Electrons at fillings 1/6, 1/3 and 4/9 of the n = 3 Landau level, with Yukawa repulsion

Spin-polarized electrons on the infinite plane are confined to the n = 3 Landau level, with ν particles per flux quantum. Lengths are in magnetic lengths ℓ, and energies in e²/ℓ. The pair potential is v(r) = exp(−0.6r)/r, with transform v̂(k) = 2π/√(k² + 0.36). The level's form factor is F = 1 − (3/2)x + (3/8)x² − (1/48)x³, with x = k². We bound ε, the least interaction energy per particle less the uniform mean field, in this projected model.

Bounds are rounded outwards: lower ones and their terms down, and upper ones (the trial states' energies) up. Gaps and percentages come from the printed numbers.

The guiding centres Rⱼ have a structure factor s = ⟨|Σⱼ exp(ik·Rⱼ)|²⟩/N ≥ 0, averaged over angles and without the mean density's peak. Write x = k² and [f] = ∫s f exp(−x/2) dx. A particle has on average aₘ = 2ν − 2(−1)ᵐ + [Lₘ] ≥ 0 partners of relative angular momentum m, with Laguerre's Lₘ(x). The statistics make aₘ = 0 for even m. With U = (1 − (3/2)x + (3/8)x² − (1/48)x³)² v̂/(4π), ε = ε₀ + [U]/2, where ε₀ = −½∫U exp(−x/2) dx = −0.21701, rounded down. Since s ≥ 0, any W ≤ U has [W] ≤ [U]. A certificate is a W whose moment the constraints bound from below. Interval arithmetic proves each inequality for all x > 0.

Those are the pair constraints. For three-fermion operators O, ⟨O†O + OO†⟩ ≥ 0 gives matrix conditions on the same unknowns. T2 is for a pair with odd m and a hole with angular momentum j about it, up to some m + j. Its diagonal is aₘ/4 + [ψ] ≥ 1, where ψ = 2(i!/(i + l)!) xˡ Lᵢ⁽ˡ⁾(x)² exp(−x/2), i = min(m, j) and l = |m − j|. T1 is for three particles, up to some total angular momentum, and starts with 3a₁ + a₃ ≥ 16 − 16/(3ν).

ν = 1/6.
W = 0.0672L₀ + 0.0291L₂ + 0.0076L₃ + 0.0326L₄ + 0.0175L₅ + 0.0481L₆ + 0.0103L₇ = 0.2124 − 0.6596x + 1.3603x²/2 − 1.6355x³/6 + 1.2021x⁴/24 − 0.5224x⁵/120 + 0.1202x⁶/720 − 0.0103x⁷/5040 ≤ U

x | 0.5 | 0.9 | 2 | 4 | 7 | 9.7 | 15
U | 0.0627 | 0.0017 | 0.1447 | 0.0266 | 0.5511 | 1.166 | 7.057
W | 0.0216 | 0.0013 | 0.1056 | 0.0260 | 0.4779 | 1.163 | 5.675

So [W] = 0.2832 − 0.4248ν + 0.0076a₃ + 0.0175a₅ + 0.0103a₇, and ε ≥ −0.21701 + 0.10620 = −0.11081.

ν = 1/3. Use T2 for m = 3 and j = 0, with ψ = (1/3)x³ exp(−x/2). The optimum with pair constraints alone violates it, with a₃/4 + [ψ] = 0.673.
W = 0.0478L₀ + 0.0284L₂ + 0.00045L₃ + 0.0234L₄ + 0.0077L₅ + 0.0416L₆ + 0.0065L₇ + 0.0018ψ = 0.15585 − 0.48535x + 1.00765x²/2 − 1.23055x³/6 + 0.9134x⁴/24 − 0.3938x⁵/120 + 0.0871x⁶/720 − 0.0065x⁷/5040 + 0.0018ψ ≤ U

x | 0.5 | 0.8 | 2 | 4.8 | 7 | 10.9 | 15
U | 0.0627 | 0.0004 | 0.1447 | 0.0041 | 0.5511 | 0.7370 | 7.057
W | 0.0158 | −0.0002 | 0.0730 | 0.0038 | 0.4988 | 0.7346 | 6.335

So [W] = 0.2549 − 0.3117ν + 0.0077a₅ + 0.0065a₇ + 0.0018(a₃/4 + [ψ] − 1), and ε ≥ −0.21701 + 0.07550 = −0.14151.

ν = 4/9. Use T2 for m = 5 and j = 1, with ψ = (1/60)x⁴(5 − x)² exp(−x/2). The optimum with pair constraints alone violates it, with a₅/4 + [ψ] = 0.556.
W = 0.0383L₀ + 0.025L₂ + 0.0191L₄ + 0.0023L₅ + 0.0383L₆ + 0.0051L₇ + 0.0092ψ = 0.1281 − 0.4034x + 0.8442x²/2 − 1.0439x³/6 + 0.7836x⁴/24 − 0.3392x⁵/120 + 0.074x⁶/720 − 0.0051x⁷/5040 + 0.0092ψ ≤ U

x | 0.5 | 0.8 | 2 | 5 | 7 | 11.2 | 15
U | 0.0627 | 0.0004 | 0.1447 | 0.0158 | 0.5511 | 0.5711 | 7.057
W | 0.0123 | −0.0003 | 0.0644 | 0.0154 | 0.4986 | 0.5611 | 6.501

So [W] = 0.2358 − 0.2562ν + 0.0051a₇ + 0.0092(a₅/4 + [ψ] − 1), and ε ≥ −0.21701 + 0.06096 = −0.15605.

Upper bounds come from Hartree–Fock states. Uniform occupation gives νε₀, and each density wave adds its direct energy less its exchange. Laughlin's 1/p state has aₘ = 0 for m < p, so its energy is at most the largest that the constraints then allow. One crystal that converged poorly is left out.

State | ν = 1/6 | ν = 1/3 | ν = 4/9
uniform occupation | −0.0361 | −0.0723 | −0.0964
stripes | −0.0774 (period 6.8) | −0.1158 (period 7) | −0.1354 (period 7.2)
triangular Wigner crystal | −0.0803 | −0.0909 | −0.1189
triangular crystal of 2-particle bubbles | −0.0841 | −0.1075 | −0.1156
triangular crystal of 3-particle bubbles | −0.0582 | −0.1201 | −0.1295
Laughlin fluid | 0.0248 (1/5 with quasiholes) | −0.0581 (1/3) | –
triangular crystal of 4-particle bubbles | – | −0.1154 | −0.1343
triangular crystal of 5-particle bubbles | – | −0.1018 | −0.1316
domains of Laughlin's 1/3 and 2/3 | – | – | −0.0516

Optimized lower bounds follow, first from the pair constraints up to a given m, and last with one group of them left out.

Constraints | ν = 1/6 | ν = 1/3 | ν = 4/9 | Time
s ≥ 0 alone | −0.2171 | −0.2171 | −0.2171 | –
m ≤ 1 | −0.2171 | −0.2171 | −0.2171 | 0.02 s
m ≤ 3 | −0.2171 | −0.2171 | −0.2171 | 0.02 s
m ≤ 5 | −0.2171 | −0.2171 | −0.2171 | 0.02 s
m ≤ 7 | −0.1105 | −0.1414 | −0.1579 | 0.06 s
m ≤ 11 | −0.0992 | −0.1397 | −0.1577 | 0.05 s
m ≤ 15 | −0.0991 | −0.1396 | −0.1576 | 0.1 s
m ≤ 19 | −0.0990 | −0.1396 | −0.1576 | 0.07 s
pairs and T1 to 15 | −0.0990 | −0.1396 | −0.1485 | 0.1 s
pairs and T2 to 4 | −0.0990 | −0.1389 | −0.1576 | 0.08 s
pairs and T2 to 10 | −0.0990 | −0.1339 | −0.1484 | 0.2 s
pairs and T1 to 15 and T2 to 16 | −0.0986 | −0.1325 | −0.1463 | 0.9 s
m ≤ 19 without the statistics' zeros | −0.0991 | −0.1399 | −0.1577 | –
m ≤ 19 without aₘ ≥ 0 | −0.1306 | −0.1479 | −0.1594 | –

With gaps relative to the best trial state's gain over uniform occupation:
At ν = 1/6, −0.0986 ≤ ε ≤ −0.0841 (30%); T1 and T2 close 2.7% of the gap that pairs leave.
At ν = 1/3, −0.1325 ≤ ε ≤ −0.1201 (26%); T1 and T2 close 36% of the gap that pairs leave.
At ν = 4/9, −0.1463 ≤ ε ≤ −0.1354 (28%); T1 and T2 close 51% of the gap that pairs leave.

The first amplitudes at the relaxations' optima are uncertified, and 0 means under 0.0005.

m | 1 | 3 | 5 | 7
pseudopotential Vₘ | 0.0774 | 0.0662 | 0.0635 | 0.0444
ν = 1/6: aₘ with pair constraints | 0.31 | 0 | 0 | 0
with T1 and T2 | 0.30 | 0 | 0 | 0
in the best trial state | 1.00 | 0 | 0.005 | 0.03
ν = 1/3: aₘ with pair constraints | 1.98 | 0 | 0 | 0
with T1 and T2 | 1.54 | 0.63 | 0.15 | 0
in the best trial state | 1.51 | 0.60 | 0.45 | 0.94
ν = 4/9: aₘ with pair constraints | 1.94 | 1.62 | 0 | 0
with T1 and T2 | 1.86 | 1.27 | 0.90 | 0.50
in the best trial state | 2.01 | 1.17 | 1.08 | 1.34